Barta's bound for the Heisenberg model on a 7-site fragment of the triangular lattice

For 7 spins 1/2, H = Σ Sᵢ·Sⱼ over 7 bonds: 1–2, 1–4, 2–5, 3–4, 4–6, 5–7, 6–7. Bound the lowest energy E with total Sᶻ = 1/2, and the step from E to the lowest energy with Sᶻ = 3/2.

Bounds are rounded outwards (lower ones down, upper ones up) unless marked “about”. Errors and the step's range come from the printed bounds.

Rotating the sublattice {2,4,7} by π about z (Marshall) makes every exchange element −1/2, so E ≥ min Hψ/ψ for any ψ > 0 on the 35 configurations with 3 spins down. By Lieb–Mattis the ground state has spin (4 − 3)/2 = 1/2, so E is its energy. If a counts antiparallel bonds, ψ = 1 has Hψ/ψ = 1.75 − a. As a is at most 7 and averages 7×2×3×4/(7×6) = 4, −5.25 ≤ E ≤ −2.250.

Take ψ = tᵃ with t = 1.41. Exchanging an antiparallel bond's spins adds −½t^(the change in a) to the diagonal energy. The worst configuration at each a:
a | configurations | down spins of the worst | Hψ/ψ
7 | 1 | {2,4,7} | −1.75 − ½(5t⁻² + 2t⁻³) ≥ −3.365
6 | 1 | {1,5,6} | −1.25 − ½(2t⁻¹ + 4t⁻²) ≥ −2.966
5 | 12 | {2,4,6} | −0.75 − ½(t² + 2 + t⁻¹ + t⁻²) ≥ −3.351
4 | 9 | {1,2,7} | −0.25 − ½(t³ + 2 + t⁻²) ≥ −2.904
3 | 7 | {2,3,5} | 0.25 − ½(3t²) ≥ −2.733
2 | 5 | {1,3,4} | 0.75 − ½(t³ + t²) ≥ −1.646
So E ≥ −3.365. Raising t worsens the row a = 5, and lowering it a = 7. Numerically, those values of a hold 45% and 34% of the true state's weight.

For comparison, H is the sum of the stars of 2 and 3 bonds around {2,4,7}, with the minima −(2 + 2)/4 and −(3 + 2)/4, so E ≥ −2×1 − 1.25 = −3.25.

The eigenvector certifies −3.04487 ≤ E ≤ −3.04486. Barta's and Rayleigh's bounds, each optimized, with parameters counted after symmetry and errors relative to that upper end:
  tᵃ (1 parameter): −3.354 (10%) and −2.956 (2.9%)
  a factor per bond and site (8 parameters): −3.146 (3.3%) and −3.015 (0.98%)
  + pairs at distance 2 (12 parameters): −3.086 (1.4%) and −3.0385 (0.21%)
  + all pairs (12 parameters): −3.086 (1.4%) and −3.0385 (0.21%)
Rayleigh's best t is about 1.604, and at its unrounded value Barta's bound is about −3.6.

With 2 spins down, such functions give [−2.182896, −2.182895]. So by them alone the step lies between −2.182896 + 3.0385 = 0.855604 and −2.182895 + 3.086 = 0.903105. That sector's eigenvector certifies [−2.182896, −2.182895], and the two eigenvectors narrow the difference to [0.861964, 0.861975].